The two lowest ³P° levels of O⁶⁺, with all forces screened at κ = 0.6

Two electrons move in continuous space around a fixed nucleus of charge 8. In atomic units,
H = p₁²/2 + p₂²/2 − 8exp(−0.6r₁)/r₁ − 8exp(−0.6r₂)/r₂ + exp(−0.6r₁₂)/r₁₂.
The ³P° sector has L = 1, odd parity and antisymmetry in the positions of 1 and 2. Its continuum starts at E∞, the screened 1s energy of O⁷⁺. Enclose its lowest levels E₁ ≤ E₂, relative to the binding energies Bₖ = E∞ − Eₖ, taking the bound on E₃ from a homotopy.

Bounds and the final ranges are rounded outwards (lower ends down, upper ends up). Gaps and shortfalls come from the printed numbers, unless stated otherwise.

The start. Dropping exp(−0.6r₁₂)/r₁₂ leaves H(0), two electrons in −8exp(−0.6r)/r. Counting nodes in interval arithmetic gives −27.45772171 ≤ E∞ ≤ −27.45772170. Every other orbital lies above −4.2, and twice that exceeds E∞, so below E∞ one electron stays in 1s. Screening raises a level by between 0 and 4.8:
orbital | Coulomb | screened ≥ | Coulomb + 4.8
2p | −8.0000 | −3.9989 | −3.2000
3p | −3.5556 | −0.5075 | 1.2444
There is no 4p level below −0.008.
Adding E∞, the lowest ³P° levels of H(0) are at least −31.4567 (1s2p), −27.9653 (1s3p) and −27.4658 (all the rest).

The homotopy. H(t) = H(0) + t exp(−0.6r₁₂)/r₁₂ increases with t, so E₃ ≥ −27.4658, which is H(0)'s bound, holds at t = 1 too, with no intermediate step.

Temple and Lehmann. Take the bound on E₃ as ρ = −27.4658. No level lies between E₂ and ρ, so (H − E₂)(H + 27.4658) ≥ 0. Any ψ with ⟨H⟩ < −27.4658 and variance σ² then gives E₂ ≥ ⟨H⟩ − σ²/(−27.4658 − ⟨H⟩). Temple's bound uses the second Rayleigh–Ritz function, and Lehmann's the function that maximizes the right-hand side, among
ψ = [w₂P(Ω) + w₁P(Ω − 2)] exp(−8r₁ − 2.3r₂) + w₂P(Ω − 2) exp(−12r₁ − 12r₂) − (1 ↔ 2),
where wⱼ = xⱼ + iyⱼ, and each P(n) is any polynomial of degree n in r₁, r₂, r₁₂ (absent for n < 0). The table gives the Ritz upper bound, that function's variance, the two lower bounds, and the gap from Lehmann to Ritz.
Ω | terms | Ritz | σ² | Temple | Lehmann | gap/B₂ | seconds
1 | 4 | −27.592 | 0.275 | −29.8 | −29.7 | 8.5 | 0.06
2 | 12 | −27.657 | 0.570 | −30.7 | −28.51 | 3.4 | 0.2
3 | 28 | −27.698 | 0.0898 | −28.09 | −27.760 | 0.25 | 0.4
4 | 55 | −27.704 | 0.0517 | −27.93 | −27.721 | 0.068 | 0.8
5 | 96 | −27.7066 | 0.0130 | −27.761 | −27.7089 | 0.0092 | 2
6 | 154 | −27.70702 | 0.00375 | −27.723 | −27.70747 | 0.0018 | 4
At Ω = 2, by the unrounded values, Lehmann gives up about 0.011 in ⟨H⟩ to cut σ² from 0.570 to 0.155. Interval arithmetic certifies −27.70747 ≤ E₂ ≤ −27.70702, and the upper bound gives the scale B₂ ≈ 0.2493.

A certificate of 9 terms:
ψ = (1 − 1.47r₂ + 0.0863r₁₂ + 0.62r₂² + 0.148r₁² − 0.0571r₁₂² − 0.27r₂³ − 0.138r₁²r₂ + 0.0162r₂r₁₂²) w₂ exp(−8r₁ − 2.3r₂) − (1 ↔ 2)
has ⟨H⟩ ≈ −27.697 and σ² ≈ 0.0259. Subtracting 0.0259/0.2312 gives E₂ ≥ −27.81, which is 0.41 B₂ short of the upper bound. Refitting without each term in turn, with unrounded coefficients, multiplies the shortfall by 16, 14, 2.0, 5.1, 1.7, 1.6, 9.8, 1.9, 1.3.

What mattered for E₂. With the space at Ω = 5 restricted in one way at a time, the unrounded bounds lie this far from the unrounded Ritz value at Ω = 6, in units of B₂:
restriction | terms | Ritz above | Lehmann below
full space | 96 | 0.0015 | 0.0075
without exp(−12r₁ − 12r₂) | 76 | 0.0023 | 0.026
no r₁₂ in P | 41 | 0.0024 | 0.32
even powers of r₁₂ in P | 60 | 0.0017 | 0.17
P linear in r₁₂ | 68 | 0.0015 | 0.021
P quadratic in r₁₂ | 84 | 0.0015 | 0.0082
only the factor w₂ | 76 | 0.0015 | 0.0082

Level 1. The lower bound on E₂, rounded down, now serves as ρ = −27.71, with
ψ = [w₂P(Ω) + w₁P(Ω − 2)] exp(−8r₁ − 4.5r₂) + w₂P(Ω − 2) exp(−12r₁ − 12r₂) − (1 ↔ 2).
Ω | terms | Ritz | σ² | Temple | Lehmann | gap/B₁ | seconds
0 | 1 | −29.7 | 5.45 | −32.5 | −32.5 | 0.99 | 0.03
1 | 4 | −30.22 | 1.18 | −30.70 | −30.43 | 0.074 | 0.06
2 | 12 | −30.286 | 0.214 | −30.370 | −30.297 | 0.0039 | 0.2
3 | 28 | −30.2907 | 0.0256 | −30.3007 | −30.2920 | 4.6e-4 | 0.4
4 | 55 | −30.29102 | 0.00184 | −30.29174 | −30.29117 | 5.3e-5 | 0.8
5 | 96 | −30.2910356 | 1.85e-4 | −30.291108 | −30.291058 | 7.9e-6 | 1
6 | 154 | −30.2910366 | 1.45e-5 | −30.2910423 | −30.2910393 | 9.5e-7 | 4
At Ω = 2, by the unrounded values, Lehmann gives up about 0.0077 in ⟨H⟩ to cut σ² from 0.214 to 0.0463. So −30.2910393 ≤ E₁ ≤ −30.2910366, and the upper bound gives the scale B₁ ≈ 2.833.

A certificate of 8 terms:
ψ = (1 + 0.6r₂ + 0.18r₁₂ + 0.59r₂² − 0.27r₁r₂ + 0.3r₁r₁₂ − 0.083r₁₂² + 0.41r₂³) w₂ exp(−8r₁ − 4.5r₂) − (1 ↔ 2)
has ⟨H⟩ ≈ −30.28759 and σ² ≈ 0.0303. Subtracting 0.0303/2.57759 gives E₁ ≥ −30.2994, which is 0.0030 B₁ short of the upper bound. Refitted without each term in turn, the shortfall grows by factors of 160, 7.0, 4.8, 1.8, 2.1, 2.4, 2.1, 1.5.

Where the slack in E₁ is. By quadrature, each range of the larger distance holds these shares of the Ritz function's probability and variance:
max(r₁, r₂) | probability at Ω = 5 | σ² at Ω = 2 | σ² at Ω = 5
below 0.06 | < 0.1% | 6.9% | 21.4%
0.06 to 0.2 | 0.9% | 50.8% | 23.7%
0.2 to 0.8 | 61.5% | 30.4% | 35.9%
0.8 to 2 | 37.2% | 10.3% | 13.9%
above 2 | 0.4% | 1.6% | 5.1%

What follows. One unit of energy is about 27.211 eV, and the approximate values come from the lower ends. The last 2 columns show how far each lower bound falls short of the best upper one, divided by that level's scale.
k | Bₖ | ≈ Bₖ in eV | H(0) | Lehmann
1 | 2.8333148 to 2.8333176 | 77.1 | 0.41 | 9.5e-7
2 | 0.24929 to 0.24975 | 6.78 | 1.0 | 0.0018
Any third ³P° level is bound by at most 0.0081.